Bounds on the magnetization curve of the spin-1/2 Heisenberg antiferromagnet on the stacked deltoidal trihexagonal lattice, J = (3/4, 2/3, 1, 1/2, 2/3)

Spins 1/2 sit on the infinite stacked deltoidal trihexagonal lattice (identical layers directly above each other). Its 3D cell has six sites (A, B1 to B3, C1, C2), and B1(−1,1,0) is B1 shifted by (−1,1,0) cells. Each cell's 18 bonds form five symmetry classes:
class 1, J₁ = 3/4: A–B1, A–B1(−1,1,0), A–B2, A–B2(−1,0,0), A–B3, A–B3(0,1,0) (in a layer, making sheets)
class 2, J₂ = 2/3: B1–C1, B1–C2, B2–C1(0,1,0), B2–C2, B3–C1, B3–C2(−1,0,0) (in a layer, making sheets)
class 3, J₃ = 1: B1–B1(0,0,1), B2–B2(0,0,1), B3–B3(0,0,1) (between layers, making chains)
class 4, J₄ = 1/2: A–A(0,0,1) (between layers, making chains)
class 5, J₅ = 2/3: C1–C1(0,0,1), C2–C2(0,0,1) (between layers, making chains)
H = Σ J Sᵢ·Sⱼ − h Σ Sᶻᵢ counts each bond once, with ħ = 1. Bound the ground-state energy per site e at every h ≥ 0, and the field h* at which all spins become polarized.

Decimal bounds and ranges are rounded outwards (lower ends down, upper ends up). Gaps and the trial energy's size come from the rounded bounds.

Let c₁, c₂, c₃, c₄, c₅ be the mean of ⟨S·S⟩ over each class, and m that of ⟨Sᶻ⟩, which by site letter is m = (1/6)m(A) + (1/2)m(B) + (1/3)m(C). Then e = (3/4)c₁ + (2/3)c₂ + (1/2)c₃ + (1/12)c₄ + (2/9)c₅ − hm. A piece with total spin T has Tᶻ ≤ T, so any rising line under its levels, plotted against T, is an operator inequality in Tᶻ. Averaged over the piece's symmetry copies, it holds for these means in any state. S₁, S₂, … are a piece's spins as listed, and a sum of spins shares its letter with its quantum number.

The bond A–B1 has levels −3/4, 1/4 at T = 0, 1, so c₁ ≥ max[−3/4, m(A) + m(B) − 3/4].
The bond B1–C1 likewise gives c₂ ≥ max[−3/4, m(B) + m(C) − 3/4].
The bond B1–B1(0,0,1) likewise gives c₃ ≥ max[−3/4, 2m(B) − 3/4].
The bond A–A(0,0,1) likewise gives c₄ ≥ max[−3/4, 2m(A) − 3/4].
The bond C1–C1(0,0,1) likewise gives c₅ ≥ max[−3/4, 2m(C) − 3/4].
(a) On the six-arm star {B1, A, C1, C2, B1(0,0,1), B1(0,0,−1), A(1,−1,0)}, K = S₂+…+S₇ and T = S₁+K give S₁·K = (1/2)T(T+1) − (1/2)K(K+1) − 3/8. Its lowest level for each T is −1, −3/2, −2, 3/2 at T = 1/2, 3/2, 5/2, 7/2, and Tᶻ averages to 2m(A) + 3m(B) + 2m(C). So
  2c₁ + 2c₂ + 2c₃ ≥ max[−2, 7m(A) + (21/2)m(B) + 7m(C) − 43/4].
(b) On the eight-arm star {A, B1, B2, B3, A(0,0,1), A(0,0,−1), B2(−1,0,0), B3(0,1,0), B1(−1,1,0)}, K = S₂+…+S₉ and T = S₁+K give S₁·K = (1/2)T(T+1) − (1/2)K(K+1) − 3/8. Its lowest level for each T is −1, −3/2, −2, −5/2, 2 at T = 1/2, 3/2, 5/2, 7/2, 9/2, and Tᶻ averages to 3m(A) + 6m(B). So
  6c₁ + 2c₄ ≥ max[−5/2, (27/2)m(A) + 27m(B) − 73/4].
(c) On the five-arm star {C1, B1, B3, B2(0,−1,0), C1(0,0,1), C1(0,0,−1)}, K = S₂+…+S₆ and T = S₁+K give S₁·K = (1/2)T(T+1) − (1/2)K(K+1) − 3/8. Its lowest level for each T is −3/4, −5/4, −7/4, 5/4 at T = 0, 1, 2, 3, and Tᶻ averages to 3m(B) + 3m(C). So
  3c₂ + 2c₅ ≥ max[−7/4, 9m(B) + 9m(C) − 31/4].

Minimizing e under these, with c₁ ≤ 1/4, c₂ ≤ 1/4, c₃ ≤ 1/4, c₄ ≤ 1/4, c₅ ≤ 1/4, |m(A)| ≤ 1/2, |m(B)| ≤ 1/2 and |m(C)| ≤ 1/2, gives a broken line:
h | optimal c₁, c₂, c₃, c₄, c₅ | optimal m(A), m(B), m(C) | e ≥
0 to 2/5 | −13/36, −1/12, −5/9, −1/6, −3/4 | 7/24, 7/72, 0 | −113/144 − (7/72)h
2/5 to 86/33 | −33/104, −9/26, −35/104, −31/104, −37/104 | 47/208, 43/208, 41/208 | −1387/1872 − (43/208)h
86/33 to 14/3 | −6/17, −9/68, −35/68, −13/68, 1/4 | 19/68, 2/17, 1/2 | −1397/2448 − (37/136)h
14/3 to 11/2 | −1/5, 1/4, 1/4, −13/20, 1/4 | 1/20, 1/2, 1/2 | 103/720 − (17/40)h
above 11/2 | 1/4, 1/4, 1/4, 1/4, 1/4 | 1/2, 1/2, 1/2 | 5/9 − (1/2)h
As e is concave in h, and its slope is at least −1/2, only the corners need proof, each by a positive combination of the inequalities:
  h = 0: e = (1/9)c₅ + (1/2)(c₁ + c₂ + c₃) + (1/12)(3c₁ + c₄) + (1/18)(3c₂ + 2c₅) ≥ −1/12 − 1/2 − 5/48 − 7/72 = −113/144
  h = 2/5: e = (1/15)(c₁ − m(A) − m(B)) + (1/15)(c₃ − 2m(B)) + (1/15)(c₅ − 2m(C)) + (13/30)(c₁ + c₂ + c₃) + (1/12)(3c₁ + c₄) + (7/90)(3c₂ + 2c₅) ≥ −1/20 − 1/20 − 1/20 − 13/30 − 5/48 − 49/360 = −593/720
  h = 86/33: e = (4/11)(c₁ − m(A) − m(B)) + (14/33)(c₂ − m(B) − m(C)) + (17/66)(c₃ − 2m(B)) + (7/198)(c₄ − 2m(A)) + (2/9)(c₅ − 2m(C)) + (8/33)(c₁ + c₂ + c₃) + (19/396)(3c₁ + c₄) ≥ −3/11 − 7/22 − 17/88 − 7/264 − 1/6 − 8/33 − 95/1584 = −2027/1584
  h = 14/3: e = (4/9)(−m(C)) + (2/3)(c₁ − m(A) − m(B)) + (2/3)(c₂ − m(B) − m(C)) + (1/2)(c₃ − 2m(B)) + (1/18)(c₄ − 2m(A)) + (2/9)(c₅ − 2m(C)) + (1/36)(3c₁ + c₄) ≥ −2/9 − 1/2 − 1/2 − 3/8 − 1/24 − 1/6 − 5/144 = −265/144
  h = 11/2: e = (1/3)(−m(B)) + (13/18)(−m(C)) + (3/4)(c₁ − m(A) − m(B)) + (2/3)(c₂ − m(B) − m(C)) + (1/2)(c₃ − 2m(B)) + (1/12)(c₄ − 2m(A)) + (2/9)(c₅ − 2m(C)) ≥ −1/6 − 13/36 − 9/16 − 1/2 − 3/8 − 1/16 − 1/6 = −79/36

Trial states give upper bounds. In the cone state the spins have azimuth 0° at A, 180° at B1, 180° at B2, 180° at B3, 0° at C1, 0° at C2, advancing by 0°, 0° and 180° per cell along the axes, and one polar angle θ. So e ≤ −(5/9) sin²θ + (5/9) cos²θ − (1/2)h cos θ, which is least at cos θ = (9/40)h, up to 1.
State 1 has all spins up: c₁ = 1/4, c₂ = 1/4, c₃ = 1/4, c₄ = 1/4, c₅ = 1/4 and m = 1/2, so e ≤ 5/9 − (1/2)h.

The pieces are added one at a time below. Gaps are relative to 0.555, the size of the trial energy at h = 0. The last column is what the inequalities allow once e is at most the trial energy, before that is rounded.
h | e ≥ from bonds | with (a) | with (b) | with (c) | e ≤ | gap | m over its saturated value
0 | −1.667 | −1.000 | −0.896 | −0.785 | −0.555 (cone) | 41% | ≤ 0.56
1 | −1.667 | −1.112 | −1.016 | −0.948 | −0.611 (cone) | 61% | ≤ 0.68
2 | −1.667 | −1.250 | −1.181 | −1.155 | −0.780 (cone) | 68% | ≤ 0.80
3 | −1.667 | −1.445 | −1.387 | −1.387 | −1.061 (cone) | 59% | 0.18 to 0.91
4 | −1.778 | −1.700 | −1.659 | −1.659 | −1.455 (cone) | 37% | 0.35 to 0.99
5 | −1.987 | −1.987 | −1.982 | −1.982 | −1.944 (state 1) | 6.8% | 0.62 to 1.00

Above h = 11/2 the lower bound equals the polarized state's energy, so h* ≤ 11/2. The cone is lower than that state up to h = 40/9. Small tilts εu, with u = 3, −2, −2, −2, 1, 1 on A, B1, B2, B3, C1, C2 and reversed with each step along the third axis, do better. As Σ(uᵢ − uⱼ)² is 150, 54, 48, 36 and 8 by class, they change a cell's energy by ε²/2 times hΣSᵢuᵢ² − ΣJSᵢSⱼ(uᵢ − uⱼ)² = (23/2)h − 1319/24, which is negative for h < 1319/276. So 4.778 ≤ h* ≤ 5.500.